Order of two Bloch levels at k = (0, 1/2, 1/2) in a body-centred orthorhombic lattice with space group I2₁2₁2₁

A particle in the infinite continuum has H = −∇² + V, with

V = 0.4 C₁ + 0.4 C₂ − 0.3 C₃
C₁ = sin x cos y
C₂ = cos x sin z
C₃ = sin x sin 2y cos z

The coordinates are the phases bᵢ·r of the conventional cell's reciprocal basis, so ∇² = ∂x² + 0.75∂y² + 1.25∂z², with energies in units of ħ²b₁²/2m. Reciprocal vectors G = (h, j, l) have integer entries with h + j + l even, and |G|² = h² + 0.75j² + 1.25l².

At Bloch vector k = (0, 1/2, 1/2), sector A is even under (x, y, z) → (x, −y, −z + π). Sector B is odd under (x, −y, −z + π). Bound their lowest levels, E_A and E_B, and Δ = E_B − E_A.

Bounds are rounded outwards (lower ones down, upper ones up), and each term in a sum's upper bound is rounded up. Percentages and bounds on Δ come from the printed numbers.

Term by term V ≥ −(0.4×1 + 0.4×1 + 0.3×1) = −1.1, and subdividing the cell proves V ≥ v = −0.61.

Sector A has symmetrized waves of kinetic energy 0.5, 1.5, 1.5, …, of which 13 are needed.

function | kinetic energy t | mean square
f₁ = cos(y/2 + z/2) + sin(y/2 + z/2) | 0.5 | 1
f₂ = cos(x + y/2 − z/2) + sin(x − y/2 + z/2) | 1.5 | 1
f₃ = sin(x + y/2 − z/2) − cos(x − y/2 + z/2) | 1.5 | 1
f₄ = cos(x + 3y/2 + z/2) − sin(x − 3y/2 − z/2) | 3 | 1
f₅ = sin(x + 3y/2 + z/2) + cos(x − 3y/2 − z/2) | 3 | 1
f₆ = cos(x + y/2 + 3z/2) + sin(x − y/2 − 3z/2) | 4 | 1
f₇ = sin(x + y/2 + 3z/2) − cos(x − y/2 − 3z/2) | 4 | 1
f₈ = cos(x + 3y/2 − 3z/2) − sin(x − 3y/2 + 3z/2) | 5.5 | 1
f₉ = sin(x + 3y/2 − 3z/2) + cos(x − 3y/2 + 3z/2) | 5.5 | 1
f₁₀ = cos(x + 5y/2 − z/2) + sin(x − 5y/2 + z/2) | 6 | 1
f₁₁ = sin(x + 5y/2 − z/2) − cos(x − 5y/2 + z/2) | 6 | 1
f₁₂ = cos(x + 5y/2 + 3z/2) + sin(x − 5y/2 − 3z/2) | 8.5 | 1
f₁₃ = sin(x + 5y/2 + 3z/2) − cos(x − 5y/2 − 3z/2) | 8.5 | 1

C₁f₁ = (1/4) f₂ + (1/4) f₃ − (1/4) f₄ + (1/4) f₅
C₂f₁ = (1/4) f₂ − (1/4) f₃ − (1/4) f₆ + (1/4) f₇
C₃f₁ = −(1/8) f₄ + (1/8) f₅ − (1/8) f₈ + (1/8) f₉ − (1/8) f₁₀ − (1/8) f₁₁ − (1/8) f₁₂ − (1/8) f₁₃
Vf₁ = 0.2 f₂ − 0.0625 f₄ + 0.0625 f₅ − 0.1 f₆ + 0.1 f₇ + 0.0375 f₈ − 0.0375 f₉ + 0.0375 f₁₀ + 0.0375 f₁₁ + 0.0375 f₁₂ + 0.0375 f₁₃

So f₁ has energy θ = 0.5, and squared couplings (after normalization) w₂ = 0.2² = 0.04, w₄ = 0.0625² = 1/256, w₅ = 0.0625² = 1/256, w₆ = 0.1² = 0.01, w₇ = 0.1² = 0.01, w₈ = 0.0375² = 9/6400, w₉ = 0.0375² = 9/6400, w₁₀ = 0.0375² = 9/6400, w₁₁ = 0.0375² = 9/6400, w₁₂ = 0.0375² = 9/6400 and w₁₃ = 0.0375² = 9/6400. Orthogonal to f₁, H ≥ t + v ≥ 1.5 − 0.61 = 0.89. By the Schur complement, any E below 0.89 with Σ w/(t + v − E) ≤ θ − E is a lower bound. At E = 0.405 the sum is 0.04/0.485 + 0.0078125/1.985 + 0.02/2.985 + 0.0028125/4.485 + 0.0028125/4.985 + 0.0028125/7.485 ≤ 0.0825 + 0.0040 + 0.0068 + 0.0007 + 0.0006 + 0.0004 = 0.0950, and θ − E = 0.095, so E_A ≥ 0.405. Temple's inequality, with variance Σw = 0.07625 and the second level at least 0.89, gives 0.5 − 0.07625/0.39 ≥ 0.304. V averages 0 in f₂, so f₁ + u f₂ has energy (0.5 + 0.4 u + 1.5 u²)/(1 + u²), and u = −0.19 gives E_A ≤ 0.462.

Sector B starts at t = 0.5, 1.5, 1.5, …, of which 13 are needed.

function | t | mean square
g₁ = cos(y/2 + z/2) − sin(y/2 + z/2) | 0.5 | 1
g₂ = cos(x + y/2 − z/2) − sin(x − y/2 + z/2) | 1.5 | 1
g₃ = sin(x + y/2 − z/2) + cos(x − y/2 + z/2) | 1.5 | 1
g₄ = cos(x + 3y/2 + z/2) + sin(x − 3y/2 − z/2) | 3 | 1
g₅ = sin(x + 3y/2 + z/2) − cos(x − 3y/2 − z/2) | 3 | 1
g₆ = cos(x + y/2 + 3z/2) − sin(x − y/2 − 3z/2) | 4 | 1
g₇ = sin(x + y/2 + 3z/2) + cos(x − y/2 − 3z/2) | 4 | 1
g₈ = cos(x + 3y/2 − 3z/2) + sin(x − 3y/2 + 3z/2) | 5.5 | 1
g₉ = sin(x + 3y/2 − 3z/2) − cos(x − 3y/2 + 3z/2) | 5.5 | 1
g₁₀ = cos(x + 5y/2 − z/2) − sin(x − 5y/2 + z/2) | 6 | 1
g₁₁ = sin(x + 5y/2 − z/2) + cos(x − 5y/2 + z/2) | 6 | 1
g₁₂ = cos(x + 5y/2 + 3z/2) − sin(x − 5y/2 − 3z/2) | 8.5 | 1
g₁₃ = sin(x + 5y/2 + 3z/2) + cos(x − 5y/2 − 3z/2) | 8.5 | 1

C₁g₁ = −(1/4) g₂ + (1/4) g₃ + (1/4) g₄ + (1/4) g₅
C₂g₁ = −(1/4) g₂ − (1/4) g₃ + (1/4) g₆ + (1/4) g₇
C₃g₁ = −(1/8) g₄ − (1/8) g₅ − (1/8) g₈ − (1/8) g₉ − (1/8) g₁₀ + (1/8) g₁₁ − (1/8) g₁₂ + (1/8) g₁₃
Vg₁ = −0.2 g₂ + 0.1375 g₄ + 0.1375 g₅ + 0.1 g₆ + 0.1 g₇ + 0.0375 g₈ + 0.0375 g₉ + 0.0375 g₁₀ − 0.0375 g₁₁ + 0.0375 g₁₂ − 0.0375 g₁₃

Here θ = 0.5, and w₂ = 0.2² = 0.04, w₄ = 0.1375² = 121/6400, w₅ = 0.1375² = 121/6400, w₆ = 0.1² = 0.01, w₇ = 0.1² = 0.01, w₈ = 0.0375² = 9/6400, w₉ = 0.0375² = 9/6400, w₁₀ = 0.0375² = 9/6400, w₁₁ = 0.0375² = 9/6400, w₁₂ = 0.0375² = 9/6400 and w₁₃ = 0.0375² = 9/6400. E must stay below 1.5 − 0.61 = 0.89. At E = 0.39 the sum is 0.04/0.5 + 0.0378125/2 + 0.02/3 + 0.0028125/4.5 + 0.0028125/5 + 0.0028125/7.5 ≤ 0.080 + 0.019 + 0.007 + 0.001 + 0.001 + 0.001 = 0.109, and θ − E = 0.11, so E_B ≥ 0.39. Temple's inequality, with variance Σw = 0.10625, gives 0.5 − 0.10625/0.39 ≥ 0.22. V averages 0 in g₂, so g₁ + u g₂ has energy (0.5 − 0.4 u + 1.5 u²)/(1 + u²), and u = 0.19 gives E_B ≤ 0.47.

So far −0.072 ≤ Δ ≤ 0.065, which leaves the order open. Now let P project on a sector's n functions of least kinetic energy, listed above or not. Ritz's upper bound ignores the rest. Schur's lower bound keeps the couplings to them, but lowers V to −0.61 among them. Aronszajn's lowers W = V + 0.61 ≥ 0 to WP(PWP)⁻¹PW, and also bounds the second level, which Temple's inequality needs.

sector | n | Ritz (upper) | Schur | Aronszajn | Temple | (upper − best lower)/splitting | time
A | 1 | 0.500 | 0.405 | 0.416 | 0.304 | 778% | 4 ms
A | 3 | 0.462 | 0.448 | 0.448 | 0.415 | 130% | 4 ms
A | 7 | 0.4580 | 0.4492 | 0.4494 | 0.4271 | 80% | 5 ms
A | 19 | 0.45105 | 0.45057 | 0.45057 | 0.44753 | 4.4% | 8 ms
A | 43 | 0.4506102 | 0.4506056 | 0.4506056 | 0.4505550 | 0.043% | 12 ms
A | 98 | 0.45060588 | 0.45060584 | 0.45060584 | 0.45060522 | 0.00037% | 33 ms
B | 1 | 0.500 | 0.392 | 0.406 | 0.227 | 871% | 4 ms
B | 3 | 0.462 | 0.434 | 0.435 | 0.387 | 250% | 4 ms
B | 7 | 0.4471 | 0.4385 | 0.4387 | 0.4182 | 78% | 5 ms
B | 19 | 0.44033 | 0.43977 | 0.43977 | 0.43642 | 5.2% | 7 ms
B | 43 | 0.4398200 | 0.4398125 | 0.4398126 | 0.4397338 | 0.069% | 18 ms
B | 98 | 0.43981295 | 0.43981292 | 0.43981292 | 0.43981236 | 0.00028% | 33 ms

Hence −0.01079296 ≤ Δ ≤ −0.01079289, and B is lower. Among all the levels at this k (uncertified), E_A is band 2 and E_B is band 1.

First-order perturbation theory gives Δ = 0, missing the splitting. Second order gives 0.5 − 0.04/1 − 0.0078125/2.5 − 0.02/3.5 − 0.0028125/5 − 0.0028125/5.5 − 0.0028125/8 ≈ 0.449735 for A, which is provably too low, by about 8.1% of |Δ|. For B it gives 0.5 − 0.04/1 − 0.0378125/2.5 − 0.02/3.5 − 0.0028125/5 − 0.0028125/5.5 − 0.0028125/8 ≈ 0.437735, which is provably too low, by about 19% of |Δ|.

Against E_A ≈ 0.45061, at n = 7 the Ritz value, 0.45791, is 0.00730 too high and the Schur bound, 0.44928, is 0.00133 too low. The omitted part of the state has mean kinetic energy 4.4 and mean potential −0.03 (uncertified), where the bound assumes −0.61. Giving every omitted function the least of their kinetic energies, 4, makes the Schur bound 0.44775, which multiplies its error by 2.2. Using the floor −1.1 instead makes the Schur bound 0.44775, which multiplies its error by 2.2.